Local energies of the spin-½ Ising comb with a field along x

Each cell n ∈ ℤ has spins aₙ and bₙ of length ½ (ħ = 1), and

H = Σₙ [−aᶻₙaᶻₙ₊₁ − aᶻₙbᶻₙ − 0.5 (aˣₙ + bˣₙ)].

Bound the ground-state energy per cell, e, by Barta's inequality with Jastrow functions.

Bounds are rounded outwards (lower ones down, upper ones and ⟨H⟩ up), but a fraction's decimal after ≈ is rounded to the nearest. Gaps come from the printed bounds.

No off-diagonal element in the z basis is positive. The ground state is then nonnegative, so for any ψ > 0, e is an average of the local energy Hψ/ψ per cell over configurations, and at least its minimum. A pattern lists the sites in the order a₁, b₁, a₂, … and repeats.

For ψ = 1 the local energy is −1 on ↑↑, −0.5 on ↑↓, −0.75 on ↑↑↑↓, −0.25 on ↑↑↓↑ and −5/6 on ↑↑↑↑↑↓, and a search of all patterns finds nothing lower than −1.

For ψ = Πₙ u^(2 (aᶻₙbᶻₙ + bᶻₙaᶻₙ₊₁)), lowering aᶻₙ multiplies ψ by u^(−2bᶻₙ₋₁ − 2bᶻₙ); lowering bᶻₙ, by u^(−2aᶻₙ − 2aᶻₙ₊₁) (with the values before the move).

pattern | local energy | at u = 5/4
↑↑ | −0.5 − 0.5u⁻² | −0.8200
↑↓ | −0.5u² | −0.7813
↑↑↑↓ | −0.5 − 0.125(u⁻² + u²) | −0.7753
↑↑↓↑ | −0.125(u⁻² + u²) | −0.2753
↑↑↑↑↑↓ | −0.5 − 0.25u⁻² − (1/12)u² | −0.7902

Each piece of the local energy depends on at most three consecutive spins, so a configuration is a path through overlapping words, and the lowest is a cycle. The table shows a few, including the lowest from a search of them all, the pattern ↑↑, so e ≥ −0.82.

For ψ = Πₙ u^(2 aᶻₙbᶻₙ) v^(2 aᶻₙaᶻₙ₊₁) w^(2 bᶻₙaᶻₙ₊₁), lowering aᶻₙ multiplies ψ by u^(−2bᶻₙ) v^(−2aᶻₙ₋₁ − 2aᶻₙ₊₁) w^(−2bᶻₙ₋₁); lowering bᶻₙ, by u^(−2aᶻₙ) w^(−2aᶻₙ₊₁).

pattern | local energy | at u = 3/2, v = 3/2, w = 5/4
↑↑ | −0.5 − 0.25(u⁻¹v⁻²w⁻¹ + u⁻¹w⁻¹) | −0.6926
↑↓ | −0.25(uv⁻²w + uw) | −0.6771
↑↑↑↓ | −0.25 − 0.125(u⁻¹v⁻²w + u⁻¹w⁻¹ + uv⁻²w⁻¹ + uw) | −0.6640
↑↑↓↑ | 0.25 − 0.125(u⁻¹w + u⁻¹v²w⁻¹ + uw⁻¹ + uv²w) | −0.6815
↑↑↓↓ | −0.25(u⁻¹w + u⁻¹v²w) | −0.6771
↑↑↓↑↑↓ | 1/6 − (1/6)(u⁻¹w + uw⁻¹) − (1/12)(uw + uv²w) | −0.6800

With words of five spins, the search finds no cycle below the pattern ↑↑, so e ≥ −187/270 ≈ −0.6926.

A matrix-product state of bond dimension 16 gives e ≤ −0.6546. Each row below optimizes one factor for every product of z components of its type and of even degree. Distances count places in the order above. The factors printed above were simplified, so a row of the same type can do better. A gap is the distance to −0.6546 as a fraction of |e| ≈ 0.6546.

products | factors | e ≥ | gap | some lowest patterns | ⟨H⟩ in ψ | time
pairs, distance ≤ 1 | 2 | −0.810 | 24% | ↑↑, ↑↓ | −0.545 | 0.01 s
pairs, distance ≤ 2 | 4 | −0.686 | 4.8% | ↑↑, ↑↑↑↓, ↑↑↓↓ | −0.624 | 0.03 s
pairs, distance ≤ 3 | 6 | −0.682 | 4.2% | ↑↑, ↑↓, ↓↓ | −0.630 | 0.02 s
pairs, distance ≤ 4 | 8 | −0.675 | 3.1% | ↑↑, ↑↓, ↓↓ | −0.634 | 0.03 s
pairs, distance ≤ 5 | 10 | −0.675 | 3.1% | ↑↑, ↑↓, ↓↓ | −0.634 | 0.1 s
pairs, distance ≤ 6 | 12 | −0.673 | 2.8% | ↑↑, ↑↓, ↓↓ | not computed | 0.5 s
degree ≤ 4, distance ≤ 3 | 8 | −0.679 | 3.7% | ↑↑, ↑↓, ↓↑ | −0.631 | 0.08 s
degree ≤ 4, distance ≤ 4 | 16 | −0.6644 | 1.5% | ↑↑, ↓↓, ↑↑↑↓ | −0.641 | 0.2 s

So local energies and that state give −0.6644 ≤ e ≤ −0.6546. The lower bound comes from the optimized factors of the row “degree ≤ 4, distance ≤ 4”, by a separate certificate that is not printed. For comparison, locally translation-invariant density matrices on seven spins give e ≥ −0.6586 (0.4 s), a gap of 0.0040, which is 2.5 times narrower than the 0.0098 of local energies. Altogether, with those density matrices, −0.6586 ≤ e ≤ −0.6546.